Density-matrix bounds for BO₂ as the B–O1 bond stretches, (9e, 8o)

The model geometry is linear, with these bond lengths in Å: each B–O 1.26. From there B–O1 is set to r = 1.1, 1.26, 1.5, 1.8, 2.1, 2.5 and 3.1 Å, the pieces moving rigidly. At each point H is the Coulomb Hamiltonian of 9 electrons in the 8 natural orbitals of a ²B₁ CASSCF/def2-SVP solution, with 6 inner orbitals (6 a₁) kept full. This finite model is defined by its integrals in double precision, and its lower bounds say nothing about the continuum.

Orbitals at 1.26 Å (C2v labels; main atomic weights):
1 (b₂): π(B–O2); O2 2p 85%, B 2p 14%
2 (a₁): σ(B–O1); O1 2p 71%, B 2p 12%
3 (b₂): π(B–O1); O1 2p 82%, B 2p 13%
4 (b₁): π(B–O1); O1 2p 59%, B 2p 29%
5 (b₁): π on O2; O2 2p 79%, O1 2p 19%
6 (b₁): π*(B–O); B 2p 64%, O1 2p 20%
7 (b₂): π*(B–O); B 2p 63%, O1 2p 15%, non-valence 14%
8 (a₁): σ*(B–O1); B 2s 44%, O1 2p 14%, non-valence 18%

E(r) is H's lowest doublet eigenvalue, in millihartree (mEh) from −174.265 hartree. The correlation energy will mean its depth below Φ, the high-spin determinant of these orbitals with most weight in that state. How do the lower bounds hold up along this path, and what do they prove about its shape?

Energy bounds are rounded outwards (lower ones down, upper ones up). The gaps and percentages that follow come from the printed numbers.

⟨H⟩ is linear in the one- and two-electron density matrices (the moments), so its minimum under conditions that every state obeys is a lower bound, here certified in interval arithmetic. The minimizing moments are called the optimum. With annihilators a, occupations n = a†a and their total N, ⟨B†B⟩ ≥ 0 for any linear combination B of monomials aa (D), a†a† (Q) or a†a (G). For aaa (T1) or a†aa (T2), the three-electron terms cancel in ⟨B†B + BB†⟩ ≥ 0. With S_z = S = 1/2, the sum rules are ⟨X(N↑ − 5)⟩ = ⟨X(N↓ − 4)⟩ = ⟨XS₊⟩ = 0 for X = 1 or a†a.

Full CI gives the trial state Ψ (²B₁), which is numerically exact, so the gaps below are the lower bounds' own slack.
r | natural occupations | weight of Φ | correlation energy | E ≤
1.1 Å | 2.00 1.98 1.97 1.96 1.00 0.03 0.03 0.02 | 0.95 | 108 | −105.403
1.26 Å | 1.99 1.98 1.96 1.94 1.01 0.05 0.04 0.03 | 0.93 | 135 | −135.029
1.5 Å | 1.99 1.97 1.96 1.94 1.01 0.06 0.05 0.03 | 0.92 | 114 | −101.821
1.8 Å | 1.99 1.95 1.95 1.92 1.00 0.08 0.05 0.05 | 0.91 | 122 | −45.352
2.1 Å | 2.00 1.95 1.95 1.79 1.00 0.21 0.05 0.05 | 0.84 | 149 | 1.732
2.5 Å | 2.00 1.95 1.95 1.51 1.00 0.50 0.05 0.05 | 0.66 | 202 | 33.520
3.1 Å | 2.00 1.94 1.94 1.19 1.00 0.81 0.06 0.06 | 0.46 | 283 | 44.761
At 3.1 Å, Φ is a poor reference. It may lie well above the Hartree–Fock determinant, which would make the relative gaps there look smaller.

Lower bounds, with each gap as a share of the correlation energy:
r | DQ | DQG | DQG+T1 | DQG+T1+T2
1.1 Å | −702 (552%) | −114.06 (8.0%) | −109.38 (3.7%) | −105.840 (0.40%)
1.26 Å | −899 (566%) | −150.11 (11%) | −142.25 (5.3%) | −135.807 (0.58%)
1.5 Å | −1203 (966%) | −120.10 (16%) | −111.61 (8.6%) | −102.964 (1.0%)
1.8 Å | −1510 (1201%) | −60.09 (12%) | −52.87 (6.2%) | −46.370 (0.83%)
2.1 Å | −1650 (1109%) | −10.89 (8.5%) | −3.74 (3.7%) | 0.734 (0.67%)
2.5 Å | −1750 (883%) | 23.50 (5.0%) | 29.67 (1.9%) | 32.472 (0.52%)
3.1 Å | −1838 (665%) | 36.12 (3.1%) | 41.65 (1.1%) | 43.632 (0.40%)
mean seconds | 0.3 | 0.5 | 1.0 | 7.7

Next is the DQG optimum, uncertified. An eigenvalue is the least value of a condition's mean square over B with coefficients of norm 1 (– if above −10⁻⁵). At every point another doublet is so close that the optimum may resemble a mixture of states.
r | DQG gap | largest difference from Ψ's occupations | T1 eigenvalue | T2 eigenvalue | gap closed by T1
1.1 Å | 8.657 | 0.29 | −0.011 | −0.013 | 54%
1.26 Å | 15.081 | 0.33 | −0.016 | −0.019 | 52%
1.5 Å | 18.279 | 0.28 | −0.016 | −0.018 | 46%
1.8 Å | 14.738 | 0.12 | −0.012 | −0.022 | 49%
2.1 Å | 12.622 | 0.095 | −0.015 | −0.029 | 57%
2.5 Å | 10.02 | 0.053 | −0.016 | −0.030 | 62%
3.1 Å | 8.641 | 0.015 | −0.016 | −0.030 | 64%

At 1.26 Å, Ψ has the leading weights |22221000⟩ 0.927, |22211100⟩ 0.014, |22111110⟩ 0.0082 (digits are occupations of that point's natural orbitals, in order). The DQG optimum violates T1, for example on orbitals 4 [π(B–O1)], 5 [π on O2] and 6 [π*(B–O)]. For B = a₆↓a₅↓a₄↓ (braces are anticommutators), {B†, B} = n₄↓n₅↓n₆↓ + (1−n₄↓)(1−n₅↓)(1−n₆↓) = 1 − n₄↓ − n₅↓ − n₆↓ + n₄↓n₅↓ + n₄↓n₆↓ + n₅↓n₆↓ has the mean 0.001 in Ψ, but −0.016 in that optimum. Alone, this inequality gives E ≥ −149.38, closing 4.8% of the gap.

That optimum also violates T2, for example on orbitals 3 [π(B–O1)], 5 [π on O2] and 6, 7 [π*(B–O)]. Take B₁ = a†₅↓a₇↓a₃↓ and B₂ = a†₆↓a₇↓a₃↓.
rounded mean of | Ψ | DQG
{B₁†, B₁} = n₃↓(1−n₅↓)n₇↓ + (1−n₃↓)n₅↓(1−n₇↓) = n₅↓ − n₃↓n₅↓ + n₃↓n₇↓ − n₅↓n₇↓ | 0.002 | 0.103
{B₂†, B₂} = n₃↓(1−n₆↓)n₇↓ + (1−n₃↓)n₆↓(1−n₇↓) | 0.004 | −0.003
{B₁†, B₂} = −[n₃↓n₇↓ − (1−n₃↓)(1−n₇↓)]a†₆↓a₅↓ = (1 − n₃↓ − n₇↓)a†₆↓a₅↓ | −0.001 | −0.031
The last column's −0.003 for B₂ is already impossible, and the cross term makes it worse. For B = B₁ + 3B₂, ⟨B†B + BB†⟩ = 0.103 − 9×0.003 − 6×0.031 = −0.110, against 0.032 in Ψ. Alone, this 2×2 block gives E ≥ −149.61, closing 3.3% of the gap.

At 1.5 Å, where the DQG gap is largest in mEh, Ψ has the leading weights |22221000⟩ 0.924, |22111110⟩ 0.016, |22201200⟩ 0.012. The DQG optimum violates T1, for example on orbitals 4 [π(B–O2)], 5 [O1 2pπ] and 6 [π*(B–O2)]. For B = a₆↓a₅↓a₄↓, {B†, B} = n₄↓n₅↓n₆↓ + (1−n₄↓)(1−n₅↓)(1−n₆↓) = 1 − n₄↓ − n₅↓ − n₆↓ + n₄↓n₅↓ + n₄↓n₆↓ + n₅↓n₆↓ has the mean 0.001 in Ψ, but −0.016 in that optimum. Alone, this inequality gives E ≥ −119.86, closing 1.3% of the gap.

That optimum also violates T2, for example on orbitals 3, 4 [π(B–O2)], 5 [O1 2pπ], 6 [π*(B–O2)] and 7 [π*(B–O)]. Take B₁ = a†₃↑a₅↓a₄↓ and B₂ = a†₇↑a₆↓a₅↓.
rounded mean of | Ψ | DQG
{B₁†, B₁} = (1−n₃↑)n₄↓n₅↓ + n₃↑(1−n₄↓)(1−n₅↓) = n₃↑ − n₃↑n₄↓ − n₃↑n₅↓ + n₄↓n₅↓ | 0.018 | 0.014
{B₂†, B₂} = n₅↓n₆↓(1−n₇↑) + (1−n₅↓)(1−n₆↓)n₇↑ | 0.015 | −0.003
{B₁†, B₂} = −[n₅↓ + (1−n₅↓)]a†₄↓a†₇↑a₆↓a₃↑ = −a†₄↓a†₇↑a₆↓a₃↑ | 0.011 | 0.014
The last column's −0.003 for B₂ is already impossible, and the cross term makes it worse. For B = B₁ − B₂, ⟨B†B + BB†⟩ = 0.014 − 0.003 − 2×0.014 = −0.017, against 0.011 in Ψ. Alone, this 2×2 block gives E ≥ −119.92, closing 1.0% of the gap.

At 3.1 Å, Ψ has the leading weights |22221000⟩ 0.459, |22201200⟩ 0.277, |22211100⟩ 0.206. The DQG optimum violates T1, for example on orbitals 2 [π(B–O2)], 4 [σ(B–O1)], 6 [σ*(B–O1)] and 8 [π*(B–O2)]. Take B₁ = a₈↓a₈↑a₆↑ and B₂ = a₈↑a₄↓a₂↑.
rounded mean of | Ψ | DQG
{B₁†, B₁} = n₆↑n₈↑n₈↓ + (1−n₆↑)(1−n₈↑)(1−n₈↓) = 1 − n₆↑ − n₈↑ − n₈↓ + n₆↑n₈↑ + n₆↑n₈↓ + n₈↑n₈↓ | 0.509 | 0.513
{B₂†, B₂} = n₂↑n₄↓n₈↑ + (1−n₂↑)(1−n₄↓)(1−n₈↑) | 0.003 | −0.001
{B₁†, B₂} = −[n₈↑ + (1−n₈↑)]a†₆↑a†₈↓a₄↓a₂↑ = −a†₆↑a†₈↓a₄↓a₂↑ | −0.031 | −0.050
The last column's −0.001 for B₂ is already impossible, and the cross term makes it worse. For B = B₁ + 7B₂, ⟨B†B + BB†⟩ = 0.513 − 49×0.001 − 14×0.050 = −0.236, against 0.222 in Ψ. Alone, this 2×2 block gains next to nothing.

One point's lower bound and another's upper bound enclose E(3.1 Å) − E(1.26 Å), which the trial energies put at 179.79.
conditions | at least | at most | width over that
DQG | 36.12 − (−135.029) = 171.149 | 44.761 − (−150.11) = 194.871 | 13%
DQG+T1 | 41.65 − (−135.029) = 176.679 | 44.761 − (−142.25) = 187.011 | 5.7%
DQG+T1+T2 | 43.632 − (−135.029) = 178.661 | 44.761 − (−135.807) = 180.568 | 1.1%
DQG proves that 1.26 Å is the lowest of these points in this orbital space, whereas DQ cannot rule out 1.1 Å, 1.5 Å, 1.8 Å, 2.1 Å, 2.5 Å or 3.1 Å.